Lattice gas on a chain with the infinite-range repulsion 243(1/3)ʳ, altered at short range

Each site of an infinite chain holds at most one classical particle, and every pair at distance r costs V(r) = 243(1/3)ʳ, except that V(1) = 9 and V(2) = 9. Bound the least energy per site, E₀, over all configurations of density θ = 2/9, 2/7, 2/5 or 7/10.

Bounds, including those on the terms of a sum, are rounded outwards (lower ones down, upper ones up). Gaps come from the printed bounds.

Number the particles along the chain. The distance from one to its k-th successor is an integer with mean k/θ. If a potential U is convex, Jensen's inequality says that it costs least when that distance takes only the two nearest integers. Summing over k gives Hubbard's lower bound.

Here V = 9, 9, 9, 3, 1, 1/3, … is not convex, as its second difference is −6 at r = 3. The greatest convex U below V differs from it in U(2) = 7 and U(3) = 5.

Another bound treats distances below R exactly, by a linear program over the frequencies of R-site windows. The positive tail can be dropped, or kept as a convex potential by extending it linearly inwards. For R = 3 the extension is 21 and 15 at r = 1 and 2, which leaves −12 and −6 for the windows. Hubbard's bound on the convex part is then added to theirs.

At θ = 2/9, k = 1 to 2 cost at least (U(4) + U(5))/2 = 2 and U(9) ≥ 0.012345 per particle. Each further 2 in k adds 9 to the distances, and all those terms add at least 0.000102. The sum, times θ, gives E₀ ≥ 0.44721. Particles at ⌊k/θ⌋ repeat 100010000 and have just these distances, at all of which U = V, so they are a ground state, and the same series, rounded up, gives E₀ ≤ 0.44722.

At θ = 2/7, k = 1 to 2 cost at least (U(3) + U(4))/2 = 4 and U(7) ≥ 0.11111 per particle. Each further 2 in k adds 7 to the distances, and all those terms add at least 0.00279. The sum, times θ, gives E₀ ≥ 1.1754. The most even pattern, 1001000 repeated, has E ≤ 1.7469. Domains that repeat 1000 on 4/7 and 110000 on 3/7 of the chain do better, with E ≤ 1.2040. So Hubbard's bound leaves a gap of 2.4% of that energy. The table gives the lower bounds from windows, with their gaps.

R | tail dropped | tail kept
3 | 0 (100%) | −3.3961 (382%)
6 | 1.1428 (5.1%) | 1.1754 (2.4%)
8 | 1.1984 (0.47%) | 1.2000 (0.33%)
10 | 1.2037 (0.025%) | 1.2036 (0.033%)

So 1.2037 ≤ E₀ ≤ 1.2040.

At θ = 2/5, k = 1 to 2 cost at least (U(2) + U(3))/2 = 6 and U(5) = 1 per particle. Each further 2 in k adds 5 to the distances, and all those terms add at least 0.0785. The sum, times θ, gives E₀ ≥ 2.8314. The most even pattern, 10100 repeated, has E ≤ 4.0315. Repeating 11000 does better, with E ≤ 2.8711. So Hubbard's bound leaves a gap of 1.4%.

R | tail dropped | tail kept
3 | 0.9000 (69%) | −1.9686 (169%)
6 | 2.8000 (2.5%) | 2.8314 (1.4%)
8 | 2.8666 (0.16%) | 2.8709 (0.0070%)
10 | 2.8691 (0.070%) | 2.8709 (0.0070%)

So 2.8709 ≤ E₀ ≤ 2.8711.

At θ = 7/10, k = 1 to 7 cost at least (4U(1) + 3U(2))/7 ≥ 8.1428, (U(2) + 6U(3))/7 ≥ 5.2857, (5U(4) + 2U(5))/7 ≥ 2.4285, (2U(5) + 5U(6))/7 ≥ 0.5238, (6U(7) + U(8))/7 ≥ 0.1005, (3U(8) + 4U(9))/7 ≥ 0.0229 and U(10) ≥ 0.0041 per particle. Each further 7 in k adds 10 to the distances, and all those terms add at least 0.0012. The sum, times θ, gives E₀ ≥ 11.556. The most even pattern, 1110110110 repeated, has E ≤ 14.757. Domains that repeat 111100 on 3/5 and 1110 on 2/5 of the chain do better, with E ≤ 13.982. So Hubbard's bound leaves a gap of 17%.

R | tail dropped | tail kept
3 | 7.200 (49%) | 9.356 (33%)
6 | 13.700 (2.0%) | 13.956 (0.19%)
8 | 13.955 (0.19%) | 13.976 (0.043%)
10 | 13.979 (0.021%) | 13.981 (0.0072%)

So 13.981 ≤ E₀ ≤ 13.982, which meet to within rounding.

The linear programs took 0.4 s.